Cutting a seven-site cluster with 10 bonds into fragments: lower bounds in the Hubbard model

The seven sites have one orbital each, and the 10 bonds are 1–2–3–4–5–6, 1–4, 1–6, 2–5, 3–7 and 5–7. The Hamiltonian is H = −t Σ hᵢⱼ + U Σ nᵢ↑nᵢ↓, where hᵢⱼ = Σσ (c†ᵢσ cⱼσ + h.c.) hops along a bond. Here t = 1 and U = 12, so energies are in units of t.

We bound E₀, the lowest energy of this finite lattice model with four electrons, using interacting pieces of at most six sites.

Bounds are rounded outwards (lower ones down, upper ones up), unless marked “about”. Gaps and percentages come from the printed numbers.

From above, the best determinant found, with Sᶻ = 1, gives −4.538 and a Lanczos vector of spin 1 over 441 determinants gives E₀ ≤ −5.686, with a hopping energy of −6.15. For a lower bound, put xᵢ = nᵢ − 1 and qᵢ = xᵢ²/2. Since Σxᵢ = −3, the on-site terms equal 12Σqᵢ − 18, and any multiple μ(Σxᵢ + 3) can be subtracted. If H is cut into pieces, E₀ is at least the sum of their lowest eigenvalues, each taken over all electron numbers N and spins S (Anderson's bound).

Start with the squares. Each term is shared equally among those of the seven pieces that contain it. Here μ = −4.8, which leaves a constant of −3.6. Like pieces share a row.

piece | how many | N, S | energy ≥
−(1/3)(h₁₂ + h₁₄ + h₂₃ + h₃₄) + 3(q₁ + q₃) + 2.4(q₂ + q₄) + 1.2(x₁ + x₃) + 0.96(x₂ + x₄) | 1 | 2, 0 | −0.531
−(1/3)(h₁₂ + h₁₄) − 0.25(h₂₅ + h₄₅) + 3q₁ + 2.4(q₂ + q₄) + 2q₅ + 1.2x₁ + 0.96(x₂ + x₄) + 0.8x₅ | 2 | 2, 0 | −0.447
−(1/3)h₁₂ − 0.5(h₁₆ + h₅₆) − 0.25h₂₅ + 3q₁ + 2.4q₂ + 2q₅ + 6q₆ + 1.2x₁ + 0.96x₂ + 0.8x₅ + 2.4x₆ | 4 | 3, 1/2 | −0.638

So E₀ ≥ −3.6 − 0.531 − 2×0.447 − 4×0.638 = −7.577. The pieces' ground states disagree: ⟨h₂₅⟩ is 0.21 in {1, 2, 5, 6} but 0.83 in {2, 3, 4, 5} (the symmetry-averaged trial state has 0.46), and ⟨q₂⟩ is 0.100 in {1, 2, 5, 6} but 0.270 in {1, 2, 3, 4} (the trial state has 0.249). Moving a little of a term to the piece where it contributes the higher energy raises the sum.

The next table tunes the shares, then adds a free-electron piece that spans the whole graph (its minimum is −Σ|one-electron levels|), and then lets overlapping pieces trade terms Sᵢ·Sⱼ, xᵢxⱼ and longer hops that cancel in the sum. Each entry has its own tuned μ.

pieces | how many | sites in each | equal | tuned | free piece | trades | gap/hopping energy | seconds
bonds | 10 | 2 | −9.859 | −9.749 | −7.514 | −7.514 | 30% | 0.3
stars (a site and its neighbours) | 7 | 3–5 | −8.246 | −7.366 | −7.129 | −6.821 | 18% | 1.2
connected triples | 20 | 3 | −8.906 | −8.601 | −7.410 | −7.132 | 24% | 1.1
squares | 7 | 4 | −7.561 | −7.414 | −7.157 | −7.042 | 22% | 0.8
connected sets of four | 25 | 4 | −8.128 | −7.414 | −7.157 | −6.832 | 19% | 3.4
fused squares (joined in pairs where they share a bond) | 4 | 6 | −6.316 | −6.044 | −6.044 | −5.823 | 2.2% | 4.9

For the fused squares, the three steps remove 43%, 0% and 35% of the equal shares' gap. Without the free piece, the tuned bonds and connected triples do worse than simply dropping U, which gives about −7.92.

Here is a whole certificate on the fused squares, with the shares from the column “tuned” rounded. Here μ = −5.31, which leaves a constant of −2.07. Copies are images under the symmetries of H. A piece's slack is its mean in the symmetry-averaged trial state less its bound.

piece | copies | N, S | energy ≥ | slack
−0.63(h₁₂ + h₁₄) − 0.86h₁₆ − 0.31(h₂₃ + h₃₄) − 0.47(h₂₅ + h₄₅) − 0.7h₅₆ + 8.68q₁ + 5.64(q₂ + q₄) + 2.26q₃ + 4.53q₅ + 9.6q₆ + 3.72x₁ + 2.48(x₂ + x₄) + 1.07x₃ + 1.905x₅ + 4.21x₆ | 2 | 4, 1 | −1.624 | 0.144
−0.06(h₁₂ + h₂₃ + h₂₅) − 0.07(h₁₆ + h₃₇) − 0.15(h₅₆ + h₅₇) + 0.53(q₁ + q₃) + 0.72q₂ + 1.47q₅ + 1.2(q₆ + q₇) + 0.26(x₁ + x₃) + 0.35x₂ + 0.75x₅ + 0.55(x₆ + x₇) | 2 | 4, 1 | −0.367 | 0.039

So E₀ ≥ −2.07 − 2×1.624 − 2×0.367 = −6.052. The slacks of all copies add up to 0.366, which is this certificate's gap, and 79% of that lies in the piece on {1, 2, 3, 4, 5, 6} and its image. The best entry in the table of all the cuts gives −5.823 ≤ E₀ ≤ −5.686.